One hole at infinite repulsion on a graph of eight sites and nine bonds

Seven electrons, at most one to a site, move with the hopping T for each spin, whose one-particle matrix is also called T. For this Hamiltonian H, enclose the lowest eigenvalue E₀, and compare it with the fully polarized states, for
  (a) T = (c₁†c₂ + c₂†c₃ + c₂†c₄ + c₃†c₅ + c₄†c₅ + c₄†c₆ + c₅†c₇ + c₆†c₇ + c₇†c₈ + h.c.)
  (b) T = (3c₁†c₂ + 3c₂†c₃ + c₂†c₄ + c₃†c₅ + 2c₄†c₅ + c₄†c₆ + c₅†c₇ + 3c₆†c₇ + 3c₇†c₈ + h.c.)
  (c) T = (c₁†c₂ + 2c₂†c₃ + c₂†c₄ + c₃†c₅ + c₄†c₅ + 2c₄†c₆ + c₅†c₇ + c₆†c₇ + 2c₇†c₈ + h.c.)
  (d) T = (c₁†c₂ + 2c₂†c₃ + c₂†c₄ + 2c₃†c₅ + c₄†c₅ + 2c₄†c₆ + c₅†c₇ + 2c₆†c₇ + c₇†c₈ + h.c.)

Bounds are rounded outwards (lower ones down, upper ones up). Percentages come from the rounded numbers as printed.

(a) Split a state by the hole's site. Each hop maps one part unitarily onto another, so by Cauchy–Schwarz the energy is at least that of one particle whose amplitudes are the parts' norms, with every hopping negative (Nagaoka). For a positive vector, the least ratio of image to vector bounds that matrix from below. The negative hoppings map (7, 17, 15, 21, 21, 15, 17, 7) to (−17, −43, −38, −53, −53, −38, −43, −17), so E₀ ≥ −38/15 ≥ −2.5334.

Among polarized electrons the hole moves with −T. Here −T already has only negative hoppings, so a polarized state is a ground state. The amplitudes (2, 5, 4, 6, 6, 4, 5, 2) go to (−5, −12, −11, −15, −15, −11, −12, −5), and ⟨H⟩ = −408/162 = −68/27 ≤ −2.5185.

Hence −2.5334 ≤ E₀ ≤ −2.5185, a gap of 0.59% of the trial energy's depth below the spectrum's mean (at 0). Numerically (uncertified) E₀ ≈ −2.5231, so the lower bound has 69% of the slack.

(b) The negative hoppings map (5, 8, 6, 5, 5, 6, 8, 5) to (−24, −38, −29, −24, −24, −29, −38, −24), so E₀ ≥ −29/6 ≥ −4.8334.

Here −T already has only negative hoppings, so a polarized state is a ground state. The amplitudes (5, 8, 6, 5, 5, 6, 8, 5) go to (−24, −38, −29, −24, −24, −29, −38, −24), and ⟨H⟩ = −1436/300 = −359/75 ≤ −4.7866.

Hence −4.8334 ≤ E₀ ≤ −4.7866, a gap of 0.98% of the trial energy's depth below the spectrum's mean (at 0). Numerically E₀ ≈ −4.7868, so the lower bound has over 99% of the slack.

(c) The negative hoppings map (6, 17, 15, 20, 15, 17, 15, 9) to (−17, −56, −49, −66, −50, −55, −50, −30), so E₀ ≥ −10/3 ≥ −3.3334.

Here −T already has only negative hoppings, so a polarized state is a ground state. The amplitudes (2, 6, 5, 7, 5, 6, 5, 3) go to (−6, −19, −17, −23, −17, −19, −17, −10), and ⟨H⟩ = −686/209 ≤ −3.2822.

Hence −3.3334 ≤ E₀ ≤ −3.2822, a gap of 1.6% of the trial energy's depth below the spectrum's mean (at 0). Numerically E₀ ≈ −3.2867, so the lower bound has 91% of the slack.

(d) The negative hoppings map (5, 19, 22, 23, 23, 22, 19, 5) to (−19, −72, −84, −86, −86, −84, −72, −19), so E₀ ≥ −42/11 ≥ −3.8182.

Here −T already has only negative hoppings, so a polarized state is a ground state. The amplitudes (1, 4, 5, 5, 5, 5, 4, 1) go to (−4, −16, −18, −19, −19, −18, −16, −4), and ⟨H⟩ = −506/134 = −253/67 ≤ −3.7761.

Hence −3.8182 ≤ E₀ ≤ −3.7761, a gap of 1.1% of the trial energy's depth below the spectrum's mean (at 0). Numerically E₀ ≈ −3.7808, so the lower bound has 89% of the slack.